Four strictly correlated dipoles in a dome-shaped dot with a power-law core

In the continuous plane, four dipoles have a density ρ that is the sum of a part ∝ (1 + r²/4)⁻⁵, holding 2, and a part ∝ (1 − r²/16)² for r < 4, holding 2. Pairs at distance d repel with w = 1/d³. V is the least mean repulsion of any plan, a joint distribution of the 4 positions with density ρ.

Bounds on V are rounded outwards (lower ones down, upper ones up), and percentages come from the printed numbers unless stated otherwise.

A first bound uses only ∫r²ρ = 2·(4/3) + 2·4 = 32/3. As Σ_{i<j} d² = 4Σ|r_i|² − |Σr_i|², the mean d² of the 6 pairs is at most (2/3)·(32/3) ≈ 7.11, and since w is falling and convex in d², V is at least 6 times w at that d²: V ≥ 0.316.

Upper bounds. The mean number N(r) within r is 1, 2, … at r = 0.739, 1.25, 1.97. Cut ρ into 1600 thin annuli of equal weight, deal them into 400 equally likely configurations, optimize each one's angles and rotate it at random. Placing dipoles at N(r) = t, 1 + t, 2 + t, … for 0 < t < 1 gives V ≤ 0.98417, the zigzag t, 2 − t, 2 + t, 4 − t gives 0.82076, and annealing the deal gives 0.80046 (2 s).

Lower bounds. Suppose w ≥ g = u(r) + u(r′) + Σ_{l≤L} K_l(r, r′) cos lθ at all radii and mutual angles θ, where each kernel K_l is positive semidefinite. Summed over all pairs and self-pairs, its term is a sum of squared multipole moments, which average at least those of ρ (zero for l > 0). So V ≥ 3∫ρu + ½∬ρρK₀ − ½Σ∫ρK_l(r, r). A semidefinite program finds g in 18 radial splines, and interval arithmetic checks it everywhere, lowering it slightly where needed. Gaps to the best plan are relative to its repulsion:
L | unknowns | V ≥ | gap | time | g at r = r′ = 1.3
0 | 171 | 0.55808 | 30% | 4 s | 0.0569
1 | 342 | 0.79503 | 0.68% | 9 s | 0.1500 + 0.1395 cos θ
2 | 513 | 0.79975 | 0.089% | 9 s | 0.1662 + 0.1561 cos θ + 0.0138 cos 2θ
3 | 684 | 0.79987 | 0.074% | 8 s | 0.1657 + 0.1563 cos θ + 0.0133 cos 2θ + 0.0002 cos 3θ

So 0.79987 ≤ V ≤ 0.80046. What follows is uncertified. In the best plan, multipole fluctuations account for 11% of the unrounded gap (l = 0), 6% (l = 1), 12% (l = 2) and 13% (l = 3). The rest is any other l, w − g on the plan's pairs, and discretization.

The bound's derivative approximates the Kantorovich potential v = δV/δρ; a trap −v would balance the repulsion. The last three columns are averages over the best plan, for a dipole at r and for the count within r:
r | N(r) | ρ | v − v(3) | outward force | distance to nearest neighbour | count's variance
0.3 | 0.20 | 0.69 | 1.34 | 0.66 | 1.5 | 0.16
0.54 | 0.60 | 0.56 | 1.15 | 0.90 | 1.4 | 0.24
0.74 | 1.00 | 0.45 | 0.964 | 0.95 | 1.4 | 0.13
0.93 | 1.39 | 0.35 | 0.786 | 0.90 | 1.4 | 0.24
1.1 | 1.73 | 0.27 | 0.641 | 0.81 | 1.5 | 0.21
1.4 | 2.24 | 0.18 | 0.428 | 0.61 | 1.6 | 0.28
1.6 | 2.54 | 0.14 | 0.320 | 0.48 | 1.7 | 0.26
2 | 3.03 | 0.087 | 0.169 | 0.28 | 2.0 | 0.16
2.4 | 3.42 | 0.056 | 0.0778 | 0.18 | 2.2 | 0.24
3 | 3.81 | 0.025 | 0 | 0.094 | 2.8 | 0.15

How closely the rounded series for g follow w at r = r′ = 1.3:
θ | w | L = 1 | L = 2 | L = 3
15° | 25.5851 | 0.2847 | 0.3289 | 0.3283
30° | 3.2816 | 0.2708 | 0.3083 | 0.3077
45° | 1.0152 | 0.2486 | 0.2766 | 0.2761
60° | 0.4552 | 0.2198 | 0.2374 | 0.2370
75° | 0.2522 | 0.1861 | 0.1947 | 0.1945
90° | 0.1609 | 0.1500 | 0.1524 | 0.1524
105° | 0.1139 | 0.1139 | 0.1138 | 0.1139
120° | 0.0876 | 0.0803 | 0.0813 | 0.0811
150° | 0.0631 | 0.0292 | 0.0379 | 0.0370
180° | 0.0569 | 0.0105 | 0.0239 | 0.0225

Each program's dual is a relaxed pair distribution. In any plan 4 + 2⟨Σ_{i<j} cos lθ⟩ is a mean square, but these distributions need to keep it nonnegative only for l ≤ L:
l | L = 1 | L = 2 | L = 3 | plan
1 | 0.5 | 0.3 | 0.3 | 0.3
2 | −4 | 0.4 | 0.4 | 0.3
3 | 9 | 3 | 4 | 3
4 | 8 | 8 | 7 | 7
5 | −0.8 | 1.6 | 1.7 | 2.0
6 | 4 | 5 | 4 | 4

Some of the plan's configurations, as radii and angles from the outermost, with their repulsion before rounding:
2.0 at 0°, 1.9 at 146°, 1.3 at 252°, 0.21 at 65°: repulsion 0.732
2.4 at 0°, 1.6 at 159°, 1.1 at 260°, 0.37 at 59°: repulsion 0.781
2.7 at 0°, 1.5 at 166°, 0.98 at 268°, 0.49 at 59°: repulsion 0.822
2.3 at 0°, 1.9 at 175°, 0.78 at 271°, 0.59 at 82°: repulsion 0.789
2.2 at 0°, 2.0 at 179°, 0.69 at 272°, 0.67 at 88°: repulsion 0.786